Closing an energy window from both sides: 10 electrons in 8 orbitals of ethenethiol

Ethenethiol (C₂H₄S, SMILES C=CS, with its heavy atoms numbered from the left). Bond lengths in Å: C1–C2 1.32; C2–S 1.75; S–H7 1.33. We keep 10 electrons in 8 localized RHF/def2-SVP orbitals, and freeze the other 22. Filled in the mean field: 1 = σ(C2–S), 2 = σ(S–H7), 3 = sp(S), 4 = π(C1–C2), 5 = p(S). Empty: 6 = π*(C1–C2), 7 = σ*(S–H7), 8 = σ*(C2–S).

H = Σ h_pq E_pq + ½ Σ (pq|rs)(E_pq E_rs − δ_qr E_ps), where E_pq = a_p†a_q + b_p†b_q, and a and b annihilate up and down electrons. Our bounds are for this finite model, defined by these rounded integrals, with h_pq = h_qp, (pq|rs) = (qp|rs) = (rs|pq) and all others zero. Repulsion integrals under 15 were replaced by their mean field. All energies are in millihartree.
h11 = −4291, h22 = −3974, h33 = −3869, h44 = −2827, h55 = −3647, h66 = −2626, h77 = −3171, h88 = −3386, h12 = −152, h13 = −202, h17 = −57, h18 = 163, h23 = −209, h27 = −342, h28 = 90, h37 = −76, h38 = 169, h45 = −125, h46 = 391, h56 = −137, h78 = −8
(11|11) = 644, (11|22) = 358, (11|33) = 364, (11|44) = 348, (11|55) = 399, (11|66) = 380, (11|77) = 350, (11|88) = 546, (22|22) = 643, (22|33) = 365, (22|44) = 215, (22|55) = 393, (22|66) = 225, (22|77) = 549, (22|88) = 348, (33|33) = 578, (33|44) = 196, (33|55) = 447, (33|66) = 214, (33|77) = 386, (33|88) = 380, (44|44) = 453, (44|55) = 227, (44|66) = 459, (44|77) = 209, (44|88) = 342, (55|55) = 461, (55|66) = 244, (55|77) = 380, (55|88) = 381, (66|66) = 491, (66|77) = 221, (66|88) = 376, (77|77) = 528, (77|88) = 342, (88|88) = 521
(13|13) = 18, (15|15) = 29, (16|16) = 17, (18|18) = 128, (23|23) = 18, (25|25) = 27, (27|27) = 130, (28|28) = 16, (35|35) = 76, (37|37) = 45, (38|38) = 43, (46|46) = 133, (56|56) = 18, (57|57) = 20, (58|58) = 20, (68|68) = 19, (78|78) = 16
(11|12) = 21, (11|13) = 28, (11|18) = 46, (11|27) = 60, (11|28) = −30, (11|38) = −64, (11|45) = 30, (11|46) = −101, (11|78) = −17, (22|12) = 16, (22|17) = 29, (22|18) = −62, (22|23) = 30, (22|27) = −43, (22|37) = 65, (22|46) = −24, (22|56) = 35, (22|78) = −15, (33|18) = −83, (33|27) = 85, (33|37) = −21, (33|38) = 17, (33|46) = −38, (33|56) = 51, (33|78) = 30, (44|18) = 84, (44|28) = −15, (44|38) = −31, (44|56) = −41, (55|13) = 18, (55|18) = −64, (55|23) = 18, (55|27) = 68, (55|38) = −15, (55|46) = −40, (55|56) = 43, (66|18) = 96, (66|27) = 15, (66|28) = −16, (66|38) = −34, (66|56) = −43, (77|17) = 19, (77|18) = −60, (77|27) = −51, (77|37) = 41, (77|46) = −26, (77|56) = 33, (88|18) = 54, (88|27) = 59, (88|28) = −19, (88|38) = −41, (88|45) = 22, (88|46) = −98
(13|18) = −16, (13|38) = −23, (14|16) = −15, (14|68) = −15, (15|35) = 22, (15|58) = −19, (16|68) = 17, (18|27) = −22, (18|46) = −41, (18|56) = −31, (23|27) = 16, (23|37) = 24, (25|35) = 22, (25|57) = 19, (35|36) = 18, (35|57) = 16, (35|58) = −17, (37|38) = 22, (45|46) = −24

We want a narrow window on the energy E of the lowest singlet. Is the lower bound or the trial state more at fault? The variational 2-RDM (two-electron reduced density matrix) lower bound, or bootstrap, is a semidefinite program. Its unknowns are the one- and two-body moments (expectation values), and it minimizes ⟨H⟩ under conditions that the true state meets. The moments that it finds, the minimizer, need not be those of any state. They can be taken real, and averaged over spin rotations and the changes of orbitals' signs that leave H unchanged. We start with the sum rules ⟨N⟩ = 10, ⟨E_pq N⟩ = 10⟨E_pq⟩ and ⟨S²⟩ = 0, and with ⟨O†O⟩ ≥ 0 for every O that removes two electrons (the P condition), adds two (Q) or moves one (G). At each step we try further conditions, going on to larger ones, up to a limit, if none gains much. We shortlist them by their results, and from that list keep the cheapest that gains at least two thirds as much as the best. We then try some larger trial states, and take the smallest that would gain more than that condition did. As if full CI were out of reach, we allow at most 999 coefficients.

For orbital 1, say, α1 = a1†a1, β1 = b1†b1, α1′ = 1 − α1, n1 = E11, m1 = 2 − n1, S1 is its spin, and z1, s1 and d1 project on zero, single and double occupation. A configuration lists the number of electrons in each orbital. The upper bound comes from a cheap configuration-interaction (CI) trial state, here CI in the configurations 22222000, 22202200, 20222020, 02222002, 12212101, 12221101 and 22022020, at −21577.147. Its main configurations, with their weights rounded down, are 22222000 95.2%, 22202200 3.0%, 20222020 0.73%, 02222002 0.55%, 12212101 0.19%, 12221101 0.15%. We start from the minimizer's likeliest configuration, and add others, now and later, in order of their gains in perturbation theory. Numbers are computed in floating point unless they are called proved. Proved bounds are rounded outwards. Unproved energies and gains can be off by 1 in their last digit, as we round them so that they add up. Working uses the printed numbers, an expectation value given without working uses the unrounded moments, and a 0 may be a small number rounded.

Step 1. P, Q and G give −21587.574, which leaves a gap of 10.427. We show a few of the moments, rounded, in units of 10⁻⁴. We mostly pick ones that differ a lot from the trial state's, or that a test below depends on.
moment | meaning | trial state | minimizer
n6 | electrons in π*(C1–C2) | 641 | 799
z4 | π(C1–C2) empty | 303 | 349
m2n7 | holes in σ(S–H7) times electrons in σ*(S–H7) | 292 | 394
m4n6 | holes in π(C1–C2) times electrons in π*(C1–C2) | 1231 | 1468
m5n7 | holes in p(S) times electrons in σ*(S–H7) | 0 | 77
n7n8 | electrons in σ*(S–H7) times electrons in σ*(C2–S) | 0 | 168
E64² | a pair from π(C1–C2) to π*(C1–C2) | −3397 | −3650
Against the trial state, the minimizer changes the terms of H that move no electrons by +19.49. Among the others, it saves most on moving a pair from π(C1–C2) to π*(C1–C2) (−3.35), then a pair from sp(S) to σ*(C2–S) (−2.69), then a pair from σ(C2–S) to σ*(C2–S) (−2.62).
With K = n6 + n7 + n8 electrons excited, ⟨K(K − 1)⟩/⟨K⟩ would be 1 for double excitations alone. It is 1.00 in the trial state and 1.55 in the minimizer, whose excitations come in larger bunches.

Erdahl's T1 condition is ⟨O†O + OO†⟩ ≥ 0 for any sum O of products of three annihilators. The three-body terms cancel. T2 is like T1, but for products of a creator followed by two annihilators. The negative eigenvalues of the whole T1 matrix, over spin orbitals, add up to −908 in those units, with most weight on products of the orbitals 468 (14%), 168 (8%), 127 (7%) and 247 (6%). Those of T2 add up to −4965, led by 1†46 (3%), 4†18 (3%), 7†18 (3%) and 8†27 (2%).

To find the numbered tests, we scan thousands of simple inequalities at the minimizer, and pick a few that it breaks, favouring short ones with a large estimated gain.

(1) An odd number of electrons in σ(S–H7), sp(S), p(S) and σ*(S–H7) leaves a net spin. With Y = m2 + m3 + m5 − n7 − 1 and T = S2 + S3 − S5 + S7, Y + 2Tz is odd, so its square is at least 1, and averaging over rotations gives 3Y² + 4T² ≥ 3.
⟨Y²⟩ = ⟨1 − m2 − m3 − m5 + 3 n7 + 2 z2 + 2 z3 + 2 z5 + 2 d7 + 2 m2m3 + 2 m2m5 − 2 m2n7 + 2 m3m5 − 2 m3n7 − 2 m5n7⟩ = 10000 − 200 − 65 − 70 + 3(246) + 2(95) + 2(27) + 2(21) + 2(117) + 2(18) + 2(21) − 2(394) + 2(7) − 2(84) − 2(77) = 9905
⟨T²⟩ = ⟨¾ s2 + ¾ s3 + ¾ s5 + ¾ s7 + 2 S2·S3 − 2 S2·S5 + 2 S2·S7 − 2 S3·S5 + 2 S3·S7 − 2 S5·S7⟩ = ¾(11) + ¾(12) + ¾(29) + ¾(13) + 2(−5) − 2(0) + 2(−2) − 2(1) + 2(0) − 2(5) = 22.75
⟨3Y² + 4T² − 3⟩ = 3(9905) + 4(22.75) − 30000 = −194, which is impossible. The trial state gives 0.

(2) X = n6 − m4, the electrons in π(C1–C2) and π*(C1–C2) less 2, takes integer values, so X² ≥ X.
⟨X⟩ = ⟨n6 − m4⟩ = 799 − 743 = 56
⟨X²⟩ = ⟨m4 + n6 + 2 z4 + 2 d6 − 2 m4n6⟩ = 743 + 799 + 2(349) + 2(372) − 2(1468) = 48
⟨½X(X − 1)⟩ = ½(48) − ½(56) = −4, which is impossible. The trial state gives 0.

Braces limit O to some orbitals. Three sets in braces give the orbitals for each of O's three factors. Doublet or quartet limits O to that spin. We can ask that a few orbitals have a positive reduced density matrix, with only the electron numbers and spins that the other orbitals can complete. Its higher moments are new unknowns, shared with any other condition on those orbitals. Three-positivity is ⟨O†O⟩ ≥ 0 for every O with terms of degree one and three, with the three-body moments as new unknowns.
A condition's cost is its number of Lagrange multipliers: one for an equation or inequality, and r(r + 1)/2 for each spin block with r rows, which makes 6304 for P, Q and G. Its least eigenvalue is that of its matrix at the current minimizer, in the moments' units, with a row for each distinct product of operators. Its gain is the rise in the bound when we add it and solve again. A density matrix has a row for each allowed state. Higher moments are chosen to make the least eigenvalue as large as possible, even where kept conditions share them.
To search for good orbitals for a type of condition, we estimate the gains of many choices, solve with up to three of the most promising, and list the best. Other candidates may just take the orbitals of a numbered test. In all we solve with 12 conditions, and list 8.
condition | cost | least eigenvalue | gain
(2) alone | 1 | – | 0.012
(1) alone | 1 | – | 0.133
density matrix of {4,6} | 15 | −0.53 | 0.012
T1 on {1,4,6,8} | 220 | −22 | 0.285
doublet T2 on {1,3,8}†{4,6}{4,5,6} | 300 | −29 | 0.313
density matrix of {2,3,5,7} | 902 | −0.24 | 0.323
three-positivity on {1,4,6} | 1094 | −8.6 | 0.162
T2 on {1,5,6,8}†{4,6}{1,4,5,6} | 1386 | −34 | 0.597
We keep T2 on {1,5,6,8}†{4,6}{1,4,5,6}, and the gap falls to 9.830.

We can also lower the upper bound. The trial state has 9 coefficients, one for each spin-adapted configuration, and we try some with more.
trial state | coefficients | fall in energy
CI with a fixed number of electrons in each group of orbitals (2 in {1,8}, 2 in {2,7}, 2 in {3}, 2 in {4,6}, 2 in {5}) | 37 | −0.868
CI with no singly occupied orbital (DOCI) | 56 | −1.828
multireference CISD (up to two electrons moved from 22222000 or 22202200) | 228 | 6.871
CISDTQ (up to four electrons moved from 22222000) | 901 | 7.388
We move to multireference CISD (up to two electrons moved from 22222000 or 22202200), at −21584.018, and the gap falls to 2.959.

Step 2.
moment | meaning | trial state | minimizer
m1n6 | holes in σ(C2–S) times electrons in π*(C1–C2) | 55 | 112
m2n8 | holes in σ(S–H7) times electrons in σ*(C2–S) | 9 | 118
m5n7 | holes in p(S) times electrons in σ*(S–H7) | 9 | 67
n7n8 | electrons in σ*(S–H7) times electrons in σ*(C2–S) | 10 | 159
E81E65 | electrons from σ(C2–S) to σ*(C2–S) and from p(S) to π*(C1–C2) | 818 | 952
⟨K(K − 1)⟩/⟨K⟩ is 1.41, against 1.05 in the trial state.

The negative eigenvalues of T1 add up to −715, led by 168 (11%), 128 (8%), 468 (7%) and 127 (7%). Those of T2 add up to −3602, led by 7†18 (4%), 6†27 (3%), 8†27 (2%) and 8†18 (2%).

(3) An odd number of electrons in σ(S–H7), sp(S), p(S) and σ*(S–H7) leaves a net spin. With Y = m2 + m3 + m5 − n7 − 1 and T = S2 + S3 + S5 + S7, Y + 2Tz is odd, so 3Y² + 4T² ≥ 3.
⟨Y²⟩ = ⟨1 − m2 − m3 − m5 + 3 n7 + 2 z2 + 2 z3 + 2 z5 + 2 d7 + 2 m2m3 + 2 m2m5 − 2 m2n7 + 2 m3m5 − 2 m3n7 − 2 m5n7⟩ = 10000 − 201 − 67 − 70 + 3(238) + 2(95) + 2(28) + 2(16) + 2(114) + 2(20) + 2(26) − 2(394) + 2(8) − 2(88) − 2(67) = 9892
⟨T²⟩ = ⟨¾ s2 + ¾ s3 + ¾ s5 + ¾ s7 + 2 S2·S3 + 2 S2·S5 + 2 S2·S7 + 2 S3·S5 + 2 S3·S7 + 2 S5·S7⟩ = ¾(11) + ¾(11) + ¾(38) + ¾(10) + 2(−5) + 2(−1) + 2(−2) + 2(1) + 2(0) + 2(1) = 40.5
⟨3Y² + 4T² − 3⟩ = 3(9892) + 4(40.5) − 30000 = −162, which is impossible. The trial state gives 13.1.

(4) This tests the spins and occupations of σ(C2–S), π*(C1–C2) and σ*(C2–S) with the T1 operators u = a1a6b8 and v = b1a6a8, writing (u,v) for ⟨u†v + vu†⟩.
(u,u) = ⟨α1α6β8 + α1′α6′β8′⟩ = ⟨½ m1 − ¼ m1n6 − ¼ m1n8 + ¼ n6n8 + ⅓ S1·S6 − ⅓ S1·S8 − ⅓ S6·S8⟩ = ½(203) − ¼(112) − ¼(353) + ¼(78) + ⅓(7) − ⅓(−37) − ⅓(−9) ≈ 22.4
(v,v) = ⟨β1α6α8 + β1′α6′α8′⟩ = ⟨½ m1 − ¼ m1n6 − ¼ m1n8 + ¼ n6n8 − ⅓ S1·S6 − ⅓ S1·S8 + ⅓ S6·S8⟩ = ½(203) − ¼(112) − ¼(353) + ¼(78) − ⅓(7) − ⅓(−37) + ⅓(−9) = 11.75
(u,v) = ⟨−a1†b8†b1a8⟩ = ⟨⅔ S1·S8⟩ = ⅔(−37) ≈ −24.7
For O = u + v, (O,O) = 22.4 + 11.75 + 2(−24.7) = −15.25, which is impossible. The trial state gives 2.6.

T2′ extends T2 by letting each of its two squares add its own single annihilators, on any of the same orbitals, to O.
We solve with 10 conditions, and list 7.
condition | cost | least eigenvalue | gain
(4) with any coefficients | 3 | −8.3 | 0.027
T1 on {1}{6}{8} | 4 | −8.5 | 0.027
doublet T2 on {1,7,8}†{7,8}{1,2,8} | 561 | −28 | 0.111
T2′ on {1,7,8} | 606 | −23 | 0.106
density matrix of {2,3,5,7} | 902 | −0.28 | 0.399
three-positivity on {2,7,8} | 1094 | −9.2 | 0.170
T2 on {1,2,7,8}†{1,2,8}{2,7,8} | 1896 | −31 | 0.285
We keep the density matrix of {2,3,5,7}, and the gap falls to 2.560.

trial state | coefficients | fall in energy
the same CI with 00222022, 10212121 and 10221121 added | 233 | 0.257
the same CI with 00222022, 10212121, 10221121, 12220201, 02221102, 20022022, 02022022 and 02220202 added | 238 | 0.369
CI with at most two singly occupied orbitals | 476 | −5.830
CISDTQ (up to four electrons moved from 22222000) | 901 | 0.517
We move to CISDTQ (up to four electrons moved from 22222000), at −21584.535, and the gap falls to 2.043.

Step 3.
moment | meaning | trial state | minimizer
d8 | σ*(C2–S) doubly occupied | 79 | 89
m1n7 | holes in σ(C2–S) times electrons in σ*(S–H7) | 10 | 127
m2n8 | holes in σ(S–H7) times electrons in σ*(C2–S) | 13 | 107
n7n8 | electrons in σ*(S–H7) times electrons in σ*(C2–S) | 15 | 149
E61E84 | electrons from σ(C2–S) to π*(C1–C2) and from π(C1–C2) to σ*(C2–S) | −319 | −175
Against the trial state, the minimizer changes the terms of H that move no electrons by +4.65. Among the others, it saves most on moving two electrons from σ(C2–S) and π(C1–C2) to π*(C1–C2) and σ*(C2–S) (−0.54), then a pair from π(C1–C2) to π*(C1–C2) (−0.49), then a pair from σ(C2–S) to σ*(C2–S) (−0.43).
⟨K(K − 1)⟩/⟨K⟩ is 1.44, against 1.06 in the trial state.

The negative eigenvalues of T1 add up to −774, led by 368 (9%), 247 (8%), 168 (8%) and 128 (7%). Those of T2 add up to −3173, led by 6†27 (4%), 7†18 (3%), 8†18 (3%) and 4†18 (2%).

(5) This tests the amplitude for moving an electron from σ*(S–H7) to σ*(C2–S) with the T1 operators u = a1a2a7 and v = a1a2a8.
(u,u) = ⟨α1α2α7 + α1′α2′α7′⟩ = ⟨½ n7 + ¼ m1m2 − ¼ m1n7 − ¼ m2n7 + ⅓ S1·S2 + ⅓ S1·S7 + ⅓ S2·S7⟩ = ½(249) + ¼(89) − ¼(127) − ¼(390) + ⅓(0) + ⅓(−3) + ⅓(−4) ≈ 15.2
(v,v) = ⟨α1α2α8 + α1′α2′α8′⟩ = ⟨½ n8 + ¼ m1m2 − ¼ m1n8 − ¼ m2n8 + ⅓ S1·S2 + ⅓ S1·S8 + ⅓ S2·S8⟩ = ½(229) + ¼(89) − ¼(351) − ¼(107) + ⅓(0) + ⅓(−36) + ⅓(−2) ≈ 9.6
(u,v) = ⟨a8†a7 − a8†a7α1′ − a8†a7α2′⟩ = ⟨½ E87 − ⅙ E87m1 − ⅙ E87m2 − ⅙ E81E17 − ⅙ E82E27⟩ = ½(45) − ⅙(−11) − ⅙(−7) − ⅙(7) − ⅙(1) ≈ 24.2
For O = u − v, (O,O) = 15.2 + 9.6 − 2(24.2) = −23.6, which is impossible. The trial state gives 10.8.

(6) This tests the amplitude for moving an electron from σ*(S–H7) to σ*(C2–S) with the T2 operators u = b8†a1a8 and v = b7†a1a8.
(u,u) = ⟨α1α8β8′ + α1′α8′β8⟩ = ⟨½ n8 − d8 + ⅔ S1·S8⟩ = ½(229) − 89 + ⅔(−36) = 1.5
(v,v) = ⟨α1β7′α8 + α1′β7α8′⟩ = ⟨½ n8 + ¼ m1n7 − ¼ m1n8 − ¼ n7n8 + ⅓ S1·S7 + ⅓ S1·S8 + ⅓ S7·S8⟩ = ½(229) + ¼(127) − ¼(351) − ¼(149) + ⅓(−3) + ⅓(−36) + ⅓(0) = 8.25
(u,v) = ⟨b8†b7α1′ − b8†b7α8⟩ = ⟨−½ E87n8 + ⅓ E87m1 − ⅙ E81E17⟩ = −½(13) + ⅓(−11) − ⅙(7) ≈ −11.3
For O = 2u + v, (O,O) = 4(1.5) + 8.25 + 4(−11.3) ≈ −31, which is impossible. The trial state gives 9.3. Mixing in 31/40.3 ≈ 77% of the trial state would repair it, so alone it can close at most that much of the gap.

We solve with 8 conditions, and list 6.
condition | cost | least eigenvalue | gain
(6) alone | 1 | – | 0.031
T1 on {1,2,7,8} | 220 | −23 | 0.140
T2′ on {1,7,8} | 606 | −19 | 0.117
T2 on {1,2,7,8}†{1,2,8}{2,7,8} | 1896 | −27 | 0.262
T1 on {7,8}{1,2,4,6,7}{1,3,6,7,8} | 2167 | −26 | 0.262
T2 on {1,2,7,8} | 2380 | −29 | 0.274
We keep T2 on {1,2,7,8}†{1,2,8}{2,7,8}, and the gap falls to 1.781.

trial state | coefficients | fall in energy
the same CI with 00202222, 10211221 and 02002222 added | 905 | 0.012
the same CI with 00202222, 10211221, 02002222, 20002222, 10220221, 00221122, 01202212 and 20012122 added | 910 | 0.014
The condition gained more, so the trial state stays.

Step 4.
moment | meaning | trial state | minimizer
m1n6 | holes in σ(C2–S) times electrons in π*(C1–C2) | 59 | 99
m1n8 | holes in σ(C2–S) times electrons in σ*(C2–S) | 316 | 345
m4n7 | holes in π(C1–C2) times electrons in σ*(S–H7) | 16 | 101
n6n7 | electrons in π*(C1–C2) times electrons in σ*(S–H7) | 16 | 136
E64² | a pair from π(C1–C2) to π*(C1–C2) | −3595 | −3631
⟨K(K − 1)⟩/⟨K⟩ is 1.36, against 1.06 in the trial state.

The negative eigenvalues of T1 add up to −459, led by 168 (13%), 368 (11%), 247 (9%) and 178 (7%). Those of T2 add up to −2248, led by 6†27 (3%), 4†18 (3%), 8†46 (3%) and 6†46 (2%).

(7) This tests the spins and occupations of σ(C2–S), π*(C1–C2) and σ*(C2–S) with the T1 operators u = a1b6a8 and v = b1a6a8.
(u,u) = ⟨α1β6α8 + α1′β6′α8′⟩ = ⟨½ m1 − ¼ m1n6 − ¼ m1n8 + ¼ n6n8 − ⅓ S1·S6 + ⅓ S1·S8 − ⅓ S6·S8⟩ = ½(200) − ¼(99) − ¼(345) + ¼(65) − ⅓(6) + ⅓(−37) − ⅓(−6) ≈ −7.1, which is already impossible
(v,v) = ⟨β1α6α8 + β1′α6′α8′⟩ = ⟨½ m1 − ¼ m1n6 − ¼ m1n8 + ¼ n6n8 − ⅓ S1·S6 − ⅓ S1·S8 + ⅓ S6·S8⟩ = ½(200) − ¼(99) − ¼(345) + ¼(65) − ⅓(6) − ⅓(−37) + ⅓(−6) ≈ 13.6
(u,v) = ⟨−a1†b6†b1a6⟩ = ⟨⅔ S1·S6⟩ = ⅔(6) = 4
For O = 4u − v, (O,O) = 16(−7.1) + 13.6 − 8(4) = −132, which is impossible. The trial state gives 36.

We solve with 17 conditions, and list 9. From a long list like this one we also drop some at random, but never the best of all.
condition | cost | least eigenvalue | gain
T1 on {1,6,8} | 37 | −7.3 | 0.034
density matrix of {1,6,8} | 105 | −0.46 | 0.057
density matrix of {1,4,6,8} | 902 | −0.22 | 0.204
T2 on {1,2,7,8} | 2380 | −3.1 | 0.012
T1 on {1,8}{1,6,7,8}{2,3,4,5,6,7,8} | 2511 | −16 | 0.108
T2 on {1,4,5,8}†{1,5,6}{4,6,8} | 2874 | −11 | 0.137
three-positivity on {1,4,6,8} | 5732 | −5.9 | 0.179
T1 on {1,2,3,4,5,6,8} | 6958 | −14 | 0.447
T2′ on {1,4,5,6,8}†{4,6,8}{1,4,5,6,8} | 7705 | −15 | 0.421
The last addition has cut the gain of T2 on {1,2,7,8} from 0.274 to 0.012. We keep T1 on {1,2,3,4,5,6,8}, and the gap falls to 1.334.

trial state | coefficients | fall in energy
the same CI with 00202222, 10211221 and 02002222 added | 905 | 0.012
the same CI with 00202222, 10211221, 02002222, 20002222, 10220221, 00221122, 01202212 and 20012122 added | 910 | 0.014
The condition gained more, so the trial state stays.

We stop here, at our limit of four steps.

These four additions cost 11142. Leaving out each addition in turn would lose 0.076, 0.274, 0.217 and 0.447. For comparison, with the last trial state, P, Q and G would leave 1.353 with all of T1 at a cost of 15792, or 0.116 with all of T2′ at a cost of 164856.

For the conditions that we kept, the Lagrange multipliers write H as a constant plus terms with nonnegative expectation values (a sum-of-squares certificate, too long to print). Rounding them and the trial state, checking in exact arithmetic and rounding the result outwards proves −21585.870 ≤ E ≤ −21584.535.
Evaluating the certificate in the trial state shows where the remaining gap is, rounded so as to add up: 0.019 in P, 0.311 in Q, 0.578 in G, 0.050 in T2 on {1,5,6,8}†{4,6}{1,4,5,6}, 0.106 in the density matrix of {2,3,5,7}, 0.089 in T2 on {1,2,7,8}†{1,2,8}{2,7,8} and 0.181 in T1 on {1,2,3,4,5,6,8}. Full CI, which is affordable here, gives −21584.553, so 0.018 of the gap is the trial state's own error.